Order of two Bloch levels at S in an orthorhombic lattice with space group Pnnn

A particle in the infinite continuum has H = −∇² + V, with

V = 0.5 C₁ + 0.4 C₂ − 0.4 C₃
C₁ = sin x sin z
C₂ = sin y sin z
C₃ = cos x cos y cos z

The coordinates are the phases bᵢ·r of the cell's reciprocal basis, so ∇² = ∂x² + 1.5∂y² + 0.5∂z², with energies in units of ħ²b₁²/2m. Reciprocal vectors G = (h, j, l) have integer entries, and |G|² = h² + 1.5j² + 0.5l².

At Bloch vector k = (1/2, 1/2, 0), sector A is even under (x, y, z) → (−x + π, −y + π, z), and odd under (−x, −y, −z). Sector B is even under (x + π, y + π, −z), and odd under (−x, −y, −z). Bound their lowest levels, E_A and E_B, and Δ = E_B − E_A.

Bounds are rounded outwards (lower ones down, upper ones up), and each term in a sum's upper bound is rounded up. Percentages and bounds on Δ come from the printed numbers.

Term by term V ≥ −(0.5×1 + 0.4×1 + 0.4×1) = −1.3, and subdividing the cell proves V ≥ v = −0.901.

Sector A has symmetrized waves of kinetic energy 0.625, 1.125, 1.125, …, of which eight are needed.

function | kinetic energy t | mean square
f₁ = sin(x/2 + y/2) | 0.625 | 1/2
f₂ = sin(x/2 + y/2) cos z | 1.125 | 1/4
f₃ = cos(x/2 − y/2) sin z | 1.125 | 1/4
f₄ = cos(3x/2 + y/2) sin z | 3.125 | 1/4
f₅ = sin(3x/2 − y/2) cos z | 3.125 | 1/4
f₆ = cos(x/2 + 3y/2) sin z | 4.125 | 1/4
f₇ = sin(x/2 − 3y/2) cos z | 4.125 | 1/4
f₈ = sin(3x/2 + 3y/2) cos z | 6.125 | 1/4

C₁f₁ = (1/2) f₃ − (1/2) f₄
C₂f₁ = (1/2) f₃ − (1/2) f₆
C₃f₁ = −(1/4) f₂ + (1/4) f₅ − (1/4) f₇ + (1/4) f₈
Vf₁ = 0.1 f₂ + 0.45 f₃ − 0.25 f₄ − 0.1 f₅ − 0.2 f₆ + 0.1 f₇ − 0.1 f₈

So f₁ has energy θ = 0.625, and squared couplings (after normalization) w₂ = 0.1²/2 = 0.005, w₃ = 0.45²/2 = 0.10125, w₄ = 0.25²/2 = 0.03125, w₅ = 0.1²/2 = 0.005, w₆ = 0.2²/2 = 0.02, w₇ = 0.1²/2 = 0.005 and w₈ = 0.1²/2 = 0.005. W = V − v is nonnegative with mean 0.901 in f₁, so Cauchy–Schwarz gives W ≥ |Wf₁⟩⟨Wf₁|/⟨f₁, Wf₁⟩ (Aronszajn). This rank-one term lifts the lowest level of −∇² + v from −0.276 to at least E, for any E between that and the next level, 0.224, at which Σ w/(t + v − E) ≤ 0.901²/(E + 0.276) − 0.901. At E = 0.12 the left side is 0.10625/0.104 + 0.03625/2.104 + 0.025/3.104 + 0.005/5.104 ≤ 1.022 + 0.018 + 0.009 + 0.001 = 1.050 and the right is at least 1.149, so E_A ≥ 0.12. V averages 0 in f₃, so f₁ + u f₃ has energy (0.625 + 0.45 u + 0.5625 u²)/(1 + 0.5 u²), and u = −0.69 gives E_A ≤ 0.48.

Sector B starts at t = 0.625, 1.125, 1.125, …, of which eight are needed.

function | t | mean square
g₁ = sin(x/2 − y/2) | 0.625 | 1/2
g₂ = cos(x/2 + y/2) sin z | 1.125 | 1/4
g₃ = sin(x/2 − y/2) cos z | 1.125 | 1/4
g₄ = sin(3x/2 + y/2) cos z | 3.125 | 1/4
g₅ = cos(3x/2 − y/2) sin z | 3.125 | 1/4
g₆ = sin(x/2 + 3y/2) cos z | 4.125 | 1/4
g₇ = cos(x/2 − 3y/2) sin z | 4.125 | 1/4
g₈ = sin(3x/2 − 3y/2) cos z | 6.125 | 1/4

C₁g₁ = (1/2) g₂ − (1/2) g₅
C₂g₁ = −(1/2) g₂ + (1/2) g₇
C₃g₁ = −(1/4) g₃ + (1/4) g₄ − (1/4) g₆ + (1/4) g₈
Vg₁ = 0.05 g₂ + 0.1 g₃ − 0.1 g₄ − 0.25 g₅ + 0.1 g₆ + 0.2 g₇ − 0.1 g₈

Here θ = 0.625, and w₂ = 0.05²/2 = 0.00125, w₃ = 0.1²/2 = 0.005, w₄ = 0.1²/2 = 0.005, w₅ = 0.25²/2 = 0.03125, w₆ = 0.1²/2 = 0.005, w₇ = 0.2²/2 = 0.02 and w₈ = 0.1²/2 = 0.005. Now W has mean 0.901, and E = 0.21 lies between −0.276 and 0.224. The sum is 0.00625/0.014 + 0.03625/2.014 + 0.025/3.014 + 0.005/5.014 ≤ 0.447 + 0.018 + 0.009 + 0.001 = 0.475, against 0.901²/0.486 − 0.901 ≥ 0.769, so E_B ≥ 0.21. V averages 0 in g₅, so g₁ + u g₅ has energy (0.625 − 0.25 u + 1.5625 u²)/(1 + 0.5 u²), and u = 0.1 gives E_B ≤ 0.62.

So far −0.27 ≤ Δ ≤ 0.5, which leaves the order open. Now let P project on a sector's n functions of least kinetic energy, listed above or not. Ritz's upper bound ignores the rest. Schur's lower bound keeps the couplings to them, but lowers V to −0.901 among them. Aronszajn's lowers W = V + 0.901 ≥ 0 to WP(PWP)⁻¹PW, and also bounds the second level, which Temple's inequality needs.

sector | n | Ritz (upper) | Schur | Aronszajn | Temple | (upper − best lower)/splitting | time
A | 1 | 0.63 | 0.03 | 0.12 | no bound | 331% | 5 ms
A | 3 | 0.465 | 0.425 | 0.428 | 0.322 | 24% | 5 ms
A | 8 | 0.446 | 0.433 | 0.434 | 0.385 | 7.8% | 5 ms
A | 18 | 0.4371 | 0.4360 | 0.4360 | 0.4288 | 0.71% | 5 ms
A | 41 | 0.4362197 | 0.4362112 | 0.4362113 | 0.4360779 | 0.0054% | 10 ms
A | 93 | 0.43621185 | 0.43621184 | 0.43621184 | 0.43621167 | 6.5×10⁻⁶% | 24 ms
B | 1 | 0.63 | 0.20 | 0.21 | no bound | 272% | 5 ms
B | 3 | 0.613 | 0.580 | 0.581 | 0.463 | 21% | 5 ms
B | 8 | 0.599 | 0.587 | 0.588 | 0.534 | 7.1% | 5 ms
B | 18 | 0.5914 | 0.5902 | 0.5902 | 0.5804 | 0.78% | 6 ms
B | 41 | 0.5904138 | 0.5904048 | 0.5904048 | 0.5902262 | 0.0058% | 10 ms
B | 93 | 0.59040553 | 0.59040551 | 0.59040551 | 0.59040534 | 1.3×10⁻⁵% | 21 ms

Hence 0.15419366 ≤ Δ ≤ 0.15419369, and A is lower. Among all the levels at this k (uncertified), E_A is shared by bands 1 and 2 and E_B is shared by bands 3 and 4.

First-order perturbation theory gives Δ = 0, missing the splitting. Second order gives 0.625 − 0.10625/0.5 − 0.03625/2.5 − 0.025/3.5 − 0.005/5.5 ≈ 0.38995 for A, which is provably too low, by about 30% of |Δ|. For B it gives 0.625 − 0.00625/0.5 − 0.03625/2.5 − 0.025/3.5 − 0.005/5.5 ≈ 0.58995, which is provably too low, by about 0.30% of |Δ|.

Against E_A ≈ 0.43621, at n = 8 the Ritz value, 0.44585, is 0.00964 too high and the Schur bound, 0.43387, is 0.00234 too low. The omitted part of the state has mean kinetic energy 4.3 and mean potential −0.20 (uncertified), where the bound assumes −0.901. Giving every omitted function the least of their kinetic energies, 3.625, makes the Schur bound 0.42976, which multiplies its error by 2.8. Using the floor −1.3 instead makes the Schur bound 0.43199, which multiplies its error by 1.8.